Sharing the kinetic energy among the terms of the potential r³ + r⁶ in two dimensions

In the continuum in two dimensions, H = −∇² + V(r) (ħ = 1, mass ½), with V(r) = r³ + r⁶. Bound the lowest level E for |m| = 1, |m| = 2 and |m| = 4 by splitting H into two one-term problems. Errors, in brackets, are relative to the kinetic energy.

Bounds are rounded outwards (lower ones down, upper ones up), and the scaled levels ε are rounded down. Errors come from the printed numbers.

Give each term a share x of T = −∇². The lowest level of a sum is at least the sum of the lowest levels, which by scaling are x^(3/5) ε for r³ and x^(3/4) ε for r⁶. Each ε is the level for coefficients of unit size. It depends on λ, where the centrifugal term is (λ² − ¼)/r². Validated node counts bound ε from below. The best shares make ⟨T⟩ equal in the pieces' own ground states. Next, λ²/r² can have its own shares y, so that a piece's kinetic part is proportional to x(−d²/dr² − 1/(4r²)) + yλ²/r², and its own λ is λ√(y/x). The best y make the pieces agree on ⟨1/r²⟩ too. Moments are uncertified, as is a piece's slack, which is its energy in the true state minus its lowest level. Errors are measured from the middle of the true level's interval.

For |m| = 1, λ = 1, and the true level has 7.17661 < E < 7.17662, ⟨T⟩ ≈ 5.07 and ⟨1/r²⟩ ≈ 2.27. With ε = 4.78991 and 6.29849, equal shares give 3.160 + 3.745, or E ≥ 6.90 (5.5%), and ⟨T⟩ ≈ 3.79 and 5.62. Shares 0.243 and 0.757 give 2.0497 + 5.1116, or E ≥ 7.161 (0.31%), with ⟨T⟩ ≈ 5.06 and 5.06, and ⟨1/r²⟩ ≈ 2.42 and 2.22. With both kinds of share:
term | x | y | own λ | ε | level | ⟨1/r²⟩ | share of slack
r³ | 0.22 | 0.277 | 1.1221 | 5.12688 | 2.06684 | 2.27 | 81%
r⁶ | 0.78 | 0.723 | 0.96277 | 6.14517 | 5.10041 | 2.27 | 19%
This sums to E ≥ 7.1672 (0.19%), so y removes 40% of the error. The radial function r exp(−½(r/b)²) has ⟨H⟩ ≈ 2/b² + 3.32335b³ + 24b⁶. At b = 0.619 that is 5.220 + 0.788 + 1.350, so E ≤ 7.36 (3.6%). The radial function r exp(−½(r/b)^2.6) has ⟨H⟩ ≈ 3.10952/b² + 1.72875b³ + 5.58796b⁶. At b = 0.782 that is 5.0849 + 0.8267 + 1.2779, so E ≤ 7.190 (0.26%).

For |m| = 2, λ = 2, and the true level has 12.08477 < E < 12.08478, ⟨T⟩ ≈ 8.61 and ⟨1/r²⟩ ≈ 1.32. With ε = 7.64711 and 10.8219, equal shares give 5.0452 + 6.4347, or E ≥ 11.47 (7.1%), and ⟨T⟩ ≈ 6.05 and 9.65. Shares 0.208 and 0.792 give 2.9808 + 9.0855, or E ≥ 12.066 (0.22%), with ⟨T⟩ ≈ 8.60 and 8.60, and ⟨1/r²⟩ ≈ 1.39 and 1.30. With both kinds of share:
term | x | y | own λ | ε | level | ⟨1/r²⟩
r³ | 0.17 | 0.23 | 2.3263 | 8.62237 | 2.97780 | 1.32
r⁶ | 0.83 | 0.77 | 1.9264 | 10.4635 | 9.09883 | 1.32
This sums to E ≥ 12.0766 (0.095%), so y removes 56% of the error. The radial function r² exp(−½(r/b)^2.6) has ⟨H⟩ ≈ 5.00058/b² + 2.7182b³ + 11.6675b⁶. At b = 0.761 that is 8.6348 + 1.1979 + 2.2661, so E ≤ 12.099 (0.17%).

For |m| = 4, λ = 4, and the true level has 23.86452 < E < 23.86453, ⟨T⟩ ≈ 17.2 and ⟨1/r²⟩ ≈ 0.809. With ε = 13.8888 and 21.9019, equal shares give 9.16 + 13.02, or E ≥ 22.1 (10%), and ⟨T⟩ ≈ 11.0 and 19.5. Shares 0.164 and 0.836 give 4.6943 + 19.1486, or E ≥ 23.842 (0.13%), with ⟨T⟩ ≈ 17.2 and 17.2, and ⟨1/r²⟩ ≈ 0.841 and 0.803. With both kinds of share:
term | x | y | own λ | ε | level | ⟨1/r²⟩
r³ | 0.13 | 0.177 | 4.6674 | 16.0939 | 4.73181 | 0.810
r⁶ | 0.87 | 0.823 | 3.8905 | 21.2325 | 19.12672 | 0.809
This sums to E ≥ 23.8585 (0.035%), so y removes 73% of the error. The radial function r⁴ exp(−½(r/b)^2.7) has ⟨H⟩ ≈ 9.87727/b² + 4.35182b³ + 25.2598b⁶. At b = 0.758 that is 17.1909 + 1.8953 + 4.7912, so E ≤ 23.878 (0.078%).